Proving Temple's hypothesis for ¹A₁, ³B₂ and ¹B₂ in Li₃⁷⁺ (isosceles triangle with apex angle 90°, R = 1.5 bohr)

Two electrons move in the continuum around fixed nuclei: Li(1) and Li(3) are each a distance R from Li(2), at an angle of 90°, where R = 1.5. In atomic units Ĥ = h₁ + h₂ + 1/r₁₂, with h = −∇²/2 − 3/r_Li(1) − 3/r_Li(2) − 3/r_Li(3). Energies omit the nuclear repulsion, 2·9/1.5 + 9/2.121 ≈ 16.243. The point group is C2v, with Li(1) at (0, 1.06, −0.35), Li(2) at (0, 0, 0.71) and Li(3) at (0, −1.06, −0.35). In each of the sectors ¹A₁ (totally symmetric), ³B₂ (transforming like y) and ¹B₂, the levels are E₀ ≤ E₁ ≤ …, with each multiplet counted once. How much repulsion must a bound on E₁ keep for Temple's inequality to bound E₀?

Bounds are rounded outwards (lower ones and ρ down, upper ones up). Gaps and widths come from the printed numbers, and the gaps are rounded up.

For a normalized ψ of K symmetrized correlated Gaussians, λ = ⟨Ĥ⟩ is an upper bound and r = (Ĥ − λ)ψ is the residual. If λ < ρ ≤ E₁, then (Ĥ − E₀)(Ĥ − ρ) ≥ 0, which gives Temple's E₀ ≥ λ − ‖r‖²/(ρ − λ). Even with half its kinetic energy, h is certified to stay above −15.2. So with T the electrons' kinetic energy and any s > 0, Ĥ + c ≥ (T + s)/2 for c = 30.4 + s/2. Dividing the product by Ĥ + c discounts the residual's short wavelengths, and gives the weighted bound E₀ ≥ λ − μ(ρ + c)/(ρ − λ) for a certified μ ≥ 2⟨r|(T + s)⁻¹|r⟩. Both norms are rounded up far enough to cover the rounding of λ.

The states of h below −1.9 are counted by the eigenvalues above 1 of its Birman–Schwinger kernel. Expanding that in 1950 Sturmians, with a bound on the rest, shows that eigenvalue number 29 is at most 0.991, so there are only 28: 12×a₁ + 7×b₂ + 6×b₁ + 3×a₂. Gaussian orbitals |i⟩ approximate those, and 4×b₂ + 5×a₁ + b₁ + a₂ more allow for correlation. Bounds on their residuals prove h ≥ Σ eᵢ|i⟩⟨i| − 1.9(1 − P), where P projects on all 39. These are the main ones used below, with their radius about the centre of charge, their mean inverse distance from each kind of centre (which shows where they sit) and their e:

orbital | √⟨r²⟩ | ⟨1/r_Li(1)⟩ | ⟨1/r_Li(2)⟩ | e
1a₁ | 0.898 | 0.91 | 2.39 | −8.790
1b₂ | 1.20 | 1.77 | 0.70 | −7.916
2a₁ | 1.14 | 1.50 | 1.42 | −7.755
3a₁ | 1.2 | 0.93 | 0.88 | −4.762
2b₂ | 1.4 | 0.78 | 1.00 | −4.372
4a₁ | 1.5 | 0.74 | 0.94 | −3.914
3b₂ | 2.1 | 0.67 | 0.52 | −3.385
6a₁ | 2.1 | 0.57 | 0.68 | −3.250

Without repulsion a configuration has its bare energy, the sum of its e. A state with an electron outside P is only known to lie above −8.790 − 1.9 = −10.690, a ceiling on every bound from these orbitals. Bazley's projection restores part of the repulsion: by Cauchy–Schwarz, 1/r₁₂ is at least the operator that is (Q r₁₂ Q)⁻¹ on a set Q of configurations and 0 elsewhere, so that replacement lowers every level. A bound is set either by an eigenvalue of the matrix inside Q or by something left outside. Q starts from the lowest two configurations. Each later step adds the lowest one outside if that holds the bound down, and otherwise the one that gains most at that step. The first few give a certificate: with their bare energies D on a diagonal and a rounded matrix M ≥ Q r₁₂ Q, completing squares in D + M⁻¹ − x leaves as many negative ones as there are eigenvalues below x. That is done with the exact M⁻¹ and shown rounded, without terms under 0.0005, and rounding M and x can leave it a little below the table's row for the same configurations. The conclusions use each table's last row, and not these short certificates. Each table also shows how far below λ the two bounds on E₀ fall with that ρ, rounded up.

¹A₁ has 17·18/2 (a₁⊗a₁) + 11·12/2 (b₂⊗b₂) + 7·8/2 (b₁⊗b₁) + 4·5/2 (a₂⊗a₂) = 257 configurations. With K = 256 (79 s), λ = −16.407076, ‖r‖² = 0.584, s = 5, c = 32.9 and μ = 1.40×10⁻⁵.

added to Q | its bare energy | ρ set by | ρ | ρ − λ | Temple gap | weighted gap
nothing |  | 1a₁ 2a₁ | −16.545 | −0.137924 | no bound | no bound
(1a₁)² | −8.790 − 8.790 = −17.580 | 1a₁ 2a₁ | −16.545 | −0.137924 | no bound | no bound
1a₁ 2a₁ | −8.790 − 7.755 = −16.545 | (1b₂)² | −15.832 | 0.575076 | 1.02 | 0.000416
(1b₂)² | −7.916 − 7.916 = −15.832 | Q's matrix | −15.532 | 0.875076 | 0.668 | 0.000278
1a₁ 4a₁ | −8.790 − 3.914 = −12.704 | Q's matrix | −15.521 | 0.886076 | 0.660 | 0.000275
1a₁ 3a₁ | −8.790 − 4.762 = −13.552 | Q's matrix | −15.513 | 0.894076 | 0.654 | 0.000273
1a₁ 6a₁ | −8.790 − 3.250 = −12.040 | (2a₁)² | −15.510 | 0.897076 | 0.652 | 0.000272
all 257 |  | Q's matrix | −15.430 | 0.977076 | 0.598 | 0.000251

In this order it takes two configurations to lift ρ above λ. For the first three, with x = −15.533:

rows of M | rows of M⁻¹, to four decimals | diagonal of D + M⁻¹ − x
1.014  −0.341  0.180 | 1.0972  0.3047  −0.0480 | −0.9498
−0.341  1.161  −0.424 | 0.3047  1.0511  0.2747 | 0.0391
0.180  −0.424  1.423 | −0.0480  0.2747  0.7906 | 0.4916

The quadratic form is about −0.950(v₁ − 0.321v₂ + 0.051v₃)² + 0.494(v₃ + 0.525v₂)² + 0.0009v₂². Outside Q nothing is below (2a₁)² at −15.510, so E₁ ≥ −15.533, against the table's −15.532.

³B₂ has 17·11 (a₁⊗b₂) + 7·4 (b₁⊗a₂) = 215 configurations. With K = 256 (78 s), λ = −16.008873, ‖r‖² = 0.463, s = 5, c = 32.9 and μ = 5.84×10⁻⁶.

added to Q | its bare energy | ρ set by | ρ | ρ − λ | Temple gap | weighted gap
nothing |  | 1b₂ 2a₁ | −15.671 | 0.337873 | 1.38 | 0.000298
1a₁ 1b₂ | −8.790 − 7.916 = −16.706 | 1b₂ 2a₁ | −15.671 | 0.337873 | 1.38 | 0.000298
1b₂ 2a₁ | −7.916 − 7.755 = −15.671 | Q's matrix | −15.152 | 0.856873 | 0.541 | 0.000121
2a₁ 3b₂ | −7.755 − 3.385 = −11.140 | Q's matrix | −15.146 | 0.862873 | 0.537 | 0.000121
2a₁ 2b₂ | −7.755 − 4.372 = −12.127 | Q's matrix | −15.141 | 0.867873 | 0.534 | 0.000120
1b₂ 3a₁ | −7.916 − 4.762 = −12.678 | Q's matrix | −15.138 | 0.870873 | 0.532 | 0.000120
1b₂ 6a₁ | −7.916 − 3.250 = −11.166 | Q's matrix | −15.136 | 0.872873 | 0.531 | 0.000119
all 215 |  | Q's matrix | −15.122 | 0.886873 | 0.523 | 0.000118

Dropping the repulsion already gives ρ > λ. For the first three, with x = −15.147:

rows of M | rows of M⁻¹, to four decimals | diagonal of D + M⁻¹ − x
1.665  −0.226  −0.028 | 0.6106  0.0715  0.0146 | −0.9484
−0.226  1.975  −0.220 | 0.0715  0.5203  0.0520 | −0.0037
−0.028  −0.220  2.241 | 0.0146  0.0520  0.4515 | 4.4585

The quadratic form is about 4.459(v₃ + 0.003v₁ + 0.012v₂)² − 0.948(v₁ − 0.075v₂)² + 0.0011v₂². Outside Q nothing is below 1a₁ 2b₂ at −13.162, so E₁ ≥ −15.147, against the table's −15.146.

¹B₂ has 17·11 (a₁⊗b₂) + 7·4 (b₁⊗a₂) = 215 configurations. With K = 256 (77 s), λ = −15.7939916, ‖r‖² = 0.543, s = 5, c = 32.9 and μ = 6.65×10⁻⁶.

added to Q | its bare energy | ρ set by | ρ | ρ − λ | Temple gap | weighted gap
nothing |  | 1b₂ 2a₁ | −15.671 | 0.1229916 | 4.42 | 0.0009316
1a₁ 1b₂ | −8.790 − 7.916 = −16.706 | 1b₂ 2a₁ | −15.671 | 0.1229916 | 4.42 | 0.0009316
1b₂ 2a₁ | −7.916 − 7.755 = −15.671 | Q's matrix | −14.423 | 1.3709916 | 0.397 | 0.0000897
1b₂ 3a₁ | −7.916 − 4.762 = −12.678 | Q's matrix | −14.401 | 1.3929916 | 0.390 | 0.0000884
2a₁ 2b₂ | −7.755 − 4.372 = −12.127 | Q's matrix | −14.391 | 1.4029916 | 0.388 | 0.0000878
1b₂ 6a₁ | −7.916 − 3.250 = −11.166 | Q's matrix | −14.384 | 1.4099916 | 0.386 | 0.0000874
2a₁ 3b₂ | −7.755 − 3.385 = −11.140 | Q's matrix | −14.378 | 1.4159916 | 0.384 | 0.0000870
all 215 |  | Q's matrix | −14.219 | 1.5749916 | 0.345 | 0.0000789

Dropping the repulsion already gives ρ > λ. For the first three, with x = −14.403:

rows of M | rows of M⁻¹, to four decimals | diagonal of D + M⁻¹ − x
1.305  −0.373  0.007 | 0.8637  0.3415  0.0365 | −1.4393
−0.373  0.962  −0.173 | 0.3415  1.1973  0.1411 | −0.0707
0.007  −0.173  1.451 | 0.0365  0.1411  0.7058 | 2.4308

The quadratic form is about 2.431(v₃ + 0.015v₁ + 0.058v₂)² − 1.440(v₁ − 0.236v₂)² + 0.0010v₂². Outside Q nothing is below 1a₁ 2b₂ at −13.162, so E₁ ≥ −14.403, against the table's −14.401.

Below, E₀ is enclosed by λ and the smallest gap. Separate Ritz calculations bound E₁ from above. The width of E₀'s enclosure is given relative to the ionization energy (the ion's ground energy, from a separate trial function, less this level's upper bound: −8.756 + 16.407 = 7.651 for ¹A₁, −8.756 + 16.008 = 7.252 for ³B₂, −8.756 + 15.793 = 7.037 for ¹B₂).

sector | leading configurations of E₀ → E₁ (uncertified) | E₀ | width | E₁ | E₁ − E₀
¹A₁ | (1a₁)² (81%) → 1a₁ 2a₁ (39%) | [−16.407327, −16.407076] | 0.0033% | [−15.43, −15.327] | [0.977, 1.081]
³B₂ | 1a₁ 1b₂ (98%) → 1b₂ 2a₁ (98%) | [−16.008991, −16.008873] | 0.0016% | [−15.122, −15.064] | [0.886, 0.945]
¹B₂ | 1a₁ 1b₂ (92%) → 1b₂ 2a₁ (90%) | [−15.7940705, −15.7939916] | 0.0011% | [−14.219, −14.029] | [1.574, 1.766]

The lowest triplet is ³B₂, as the same methods give ³A₁ ≥ −15.851, ³B₁ ≥ −12.858 and ³A₂ ≥ −12.081.